Hydrogen in a narrow cone: Temple and Lehmann bounds

In atomic units, H = −½∇² − 1/r acts in the 3D continuum region r < 10, cos θ > √(3/5), with ψ = 0 at r = 10 and ψ = 0 on the cone. Enclose E, the lowest level with the angular factor 5cos³θ − 3cos θ. Levels are counted within that sector.

Bounds, including intermediate ones, are rounded outwards (lower ones down, upper ones up). Gaps and percentages come from the printed numbers.

If E < ρ ≤ E₂, the second level, then (H − E)(H − ρ) ≥ 0. That gives Temple's E ≥ ⟨H⟩ − variance/(ρ − ⟨H⟩) whenever ⟨H⟩ < ρ. Removing the wall at r = 10 lowers every level, to the Coulomb level n = 3 + 2 = 5, so E₂ ≥ −1²/(2·5²) = −0.02000. A share 0.24 of the kinetic energy holds −1/r above its level n = 4, −0.03125/0.24. The other 0.76 sees the empty cavity, whose second level exceeds 0.5425, so E₂ ≥ 0.76·0.5425 − 0.03125/0.24 ≥ 0.2820. The tangent 1/r ≤ (75/32)/r² + 8/75 turns the empty cavity's Bessel order 7/2 into 11/4. That function's second positive zero exceeds 9.429, so E₂ ≥ 9.429²/200 − 8/75 ≥ 0.3378. Rounding down, take ρ = 0.33.

The angular factor is an eigenfunction of the angular Laplacian with eigenvalue −12. Put r = 10x and write the radial function as r³ f(x). On 0 < x < 1,
  Hf = [−x f″ − 8f′ − 20f]/(200x).
The measure is x⁸ dx, and f needs f(1) = 0. The first three basis functions are
  f₁ = 1 − x,  Hf₁ = −(3/50)/x + 1/10
  f₂ = x − x²,  Hf₂ = −(1/25)/x − 1/100 + (1/10)x
  f₃ = x² − x³,  Hf₃ = −9/100 + (1/20)x + (1/10)x²
i, j | ⟨fᵢ, fⱼ⟩ | ⟨fᵢ, Hfⱼ⟩ | ⟨Hfᵢ, Hfⱼ⟩
1, 1 | 1/495 | 1/3600 | 79/630000
1, 2 | 1/660 | 1/4125 | 353/2520000
2, 2 | 1/858 | 1/4500 | 277/1732500
1, 3 | 1/858 | 7/33000 | 199/1320000
2, 3 | 1/1092 | 173/858000 | 173/990000
3, 3 | 1/1365 | 113/600600 | 83/429000

Alone, f₁ has ⟨H⟩ = 11/80 ≈ 0.138 and variance 0.04317. Subtracting 0.04317/0.192 ≈ 0.225 gives E ≥ −0.087.
The 2×2 secular equation 7500ε² − 4850ε + 377 = 0 has roots 0.090358 and 0.55631 (rounded up), so E ≤ 0.090358. Lehmann's vector, which maximizes the Temple bound, is near
  f = 6f₁ − 5f₂ = 6 − 11x + 5x²,
  Hf = −(4/25)/x + 13/20 − ½x,
with ⟨H⟩ = 13/141 ≈ 0.09220 and variance 0.001233. Subtracting 0.001233/0.2378 ≈ 0.00519 gives E ≥ 0.08701.
The 3×3 secular equation 2400000ε³ − 4082000ε² + 1423240ε − 95459 = 0 has roots 0.088250, 0.35976 and 1.2529 (rounded up), so E ≤ 0.088250. Lehmann's vector is near
  f = 89f₁ − 131f₂ + 50f₃ = 89 − 220x + 181x² − 50x³,
  Hf = −(1/10)/x + 571/100 − (53/5)x + 5x²,
with ⟨H⟩ = 56109/634960 ≈ 0.088366 and variance 3.475e-5. Subtracting 3.475e-5/0.2416 ≈ 0.000144 gives E ≥ 0.088222.

More polynomials close the gap, which is given relative to Δ = E₂ − E ≈ 0.264:
functions | Ritz upper | Temple with Ritz's vector | Lehmann lower | gap/Δ | seconds
1 | 0.14 | −0.09 | −0.09 | 0.87 | 0.001
2 | 0.0904 | 0.0749 | 0.0872 | 0.012 | 0.002
3 | 0.088250 | 0.088091 | 0.088225 | 9.5e-5 | 0.003
4 | 0.0882421 | 0.0882335 | 0.0882390 | 1.2e-5 | 0.004
6 | 0.088241590268 | 0.088241590129 | 0.088241590180 | 3.3e-10 | 0.007

The lower bound that each floor gives, with three functions (the last is min Hψ/ψ for a polynomial with one node):
floor | ρ | Lehmann
free atom | −0.02 | no bound
shared kinetic energy | 0.282 | 0.0882042
inverse-square tangent | 0.3378 | 0.0882302
local energy | 0.352 | 0.0882406
At ρ = 0.33, raising the lower bound from 0.088225 to 0.088241590180 closes 66% of the 3-function gap.

The sector's lowest level of H + g/r is concave in g, with slope ⟨1/r⟩. Local-energy bounds put it above 0.10428 at g = 0.1, above 0.07208 at g = −0.1 and below 0.08825 at g = 0. The two chords give 0.1603 ≤ ⟨1/r⟩ ≤ 0.1617.